Bounds on ground-state correlations in the Kondo lattice model on a two-dimensional net with 8-rings and three sites per cell at n = 1

Spin-½ electrons move on an infinite two-dimensional lattice with sites A, B and C in each cell. Each site i also has a localized spin ½, labelled i′. Each cell's bonds, with the far end's cell offset in brackets, are of two types:
  α: A–C, A–C(1,0)
  β: B–C, B–A(0,1)
Coordination numbers are 3 for A and C, and 2 for B.

  H = −Σ_bonds t T_ij + Σ_sites J_K S_i·S_i′,

with T_ij = Σ_σ (c†_iσ c_jσ + h.c.), q_i = n_i − 1 and S_i the spin at i. Here t = 1 and J_K = −4. There is n = 1 electron per site, and e is the ground-state energy per site. What can be proved about ⟨S(B00)·S(B00′)⟩ and ⟨q(B00)²⟩ and about other local means, in any ground state averaged over the translations and point symmetries of H? Sites are named by position, so B10 is site B of cell (1,0).

Bounds and proved ranges are rounded outwards (lower ends down, upper ends up). Percentages and ratios come from the printed numbers.

Averaging also over spin rotations and the particle–hole symmetry changes none of the means bounded here. The state's expectation values (moments) have the given density, and obey four more kinds of constraint. Minimizing and maximizing a mean over all symmetric moments that do so is a semidefinite program, whose dual certifies the range.

Positivity: ⟨O†O⟩ ≥ 0 for every O on one bond, and for all linear combinations of the following. Operators are taken from windows: those of radius 0 to 2, counted in bonds, around the sites A00 C00 hold 2, 6 and 12 sites. The largest supplies c_i; {b_i, S_i′ c_i}. That of radius 1 supplies S_i; {n_i, n_i², S_i S_i′}; c_i c_i; c†_i c_j; c_i c_j; q_i c_j; S_i c_j; c†_i c_j c_j; S_i S_j. Here a pair i, j is a bond; b_iσ = (2n_i,−σ − 1)c_iσ. Adjoints and all spin components are included, and an index may be primed. These involve 826 moments and give e ≥ −1.961.

Energy: a ground state lies below every trial state. Uncorrelated sites, filled at random so as to minimize just the on-site terms, have energy −1. A Fermi sea among frozen local spins (hardly any net spin) gives e ≤ −1.820. Separate strips holding 7/8 of the bonds, in matrix-product states of bond dimension 120, give e ≤ −1.788. So the moments' energy is held below −1.820.

Stationarity: ⟨[H, O]⟩ = 0 for every number-conserving O. A search among O of low degree gave 17 independent equations with no new moments, raising the bound to −1.959.

Stability: the state is a ground state of H − μN for some chemical potential μ, so ⟨O†[H − μN, O]⟩ ≥ 0. This is imposed for linear combinations of one-site operators from the window of radius 1. Particle–hole symmetry allows μ = 0, so they may add or remove particles. For Hermitian O it is the sum rule ⟨[O, [H, O]]⟩ ≥ 0:
  O = q(B00) gives 2⟨T(B00,C00)⟩ ≥ 0;
  O = Sᶻ(B00) gives (8/3)⟨S(B00)·S(B00′)⟩ + 0.5⟨T(B00,C00)⟩ ≥ 0.

The table has the proved ranges as constraints are added, and then as some are weakened again.
constraints | ⟨S(B00)·S(B00′)⟩ | ⟨q(B00)²⟩ | seconds
single bonds and energy | −0.473 to 0.250 | 0.000 to 0.986 | 0.2
positivity and energy | 0.036 to 0.236 | 0.056 to 0.694 | 3
+ stationarity | 0.048 to 0.220 | 0.114 to 0.627 | 4
+ stability | 0.076 to 0.220 | 0.114 to 0.626 | 5
no energy ceiling | 0.053 to 0.247 | 0.011 to 0.729 | 5
no energy ceiling and no stability | −0.727 to 0.250 | 0.000 to 1.000 | 3
For ⟨S(B00)·S(B00′)⟩, stationarity narrows the range by 14%, and stability then narrows it by 16%. With no ceiling it is 1.3 times as wide, and there stability cuts 80% of the range. For ⟨q(B00)²⟩, stationarity narrows the range by 20%. With no ceiling it is 1.4 times as wide, and there stability cuts 28% of the range.

With all constraints, and P_ij = c†_i↑ c†_i↓ c_j↓ c_j↑ + h.c., the proved ranges are these, beside uncertified values.
mean | bonds apart | proved range | best trial state
⟨q(B00)²⟩ | 0 | 0.114 to 0.626 | 0.272
⟨q(A00)²⟩ | 0 | 0.248 to 0.534 | 0.326
⟨T(A00,C00)⟩ | 1 | 0.529 to 1.102 | 0.834
⟨T(B00,C00)⟩ | 1 | 0.619 to 1.277 | 0.967
⟨S(B00)·S(B00′)⟩ | 0 | 0.076 to 0.220 | 0.169
⟨S(A00)·S(A00′)⟩ | 0 | 0.087 to 0.181 | 0.148
⟨S(B00)·S(C00)⟩ | 1 | −0.360 to 0.023 | −0.187
⟨S(A00′)·S(C00′)⟩ | 1 | −0.478 to 0.250 | −0.250
⟨S(A00)·S(C00)⟩ | 1 | −0.278 to 0.071 | −0.152
⟨S(B00′)·S(C00′)⟩ | 1 | −0.669 to 0.245 | −0.250
⟨S(C00′)·S(C10′)⟩ | 2 | −0.714 to 0.250 | 0.250
⟨S(A00)·S(B00)⟩ | 2 | −0.305 to 0.250 | 0.101
⟨q(B00) q(C00)⟩ | 1 | −0.334 to 0.053 | −0.117
⟨q(A00) q(C00)⟩ | 1 | −0.307 to 0.121 | −0.087
⟨q(A00) q(B00)⟩ | 2 | −0.266 to 0.260 | −0.005
⟨P(A00,C00)⟩ | 1 | −0.099 to 0.256 | 0.087

The sign of the spin correlation is ferromagnetic for ⟨S(B00)·S(B00′)⟩ and ⟨S(A00)·S(A00′)⟩, and left open for ⟨S(B00)·S(C00)⟩, ⟨S(A00′)·S(C00′)⟩, ⟨S(A00)·S(C00)⟩, ⟨S(B00′)·S(C00′)⟩, ⟨S(C00′)·S(C10′)⟩ and ⟨S(A00)·S(B00)⟩. The energy itself is known to 17% of the 0.820 gained over the uncorrelated sites: −1.959 ≤ e ≤ −1.820.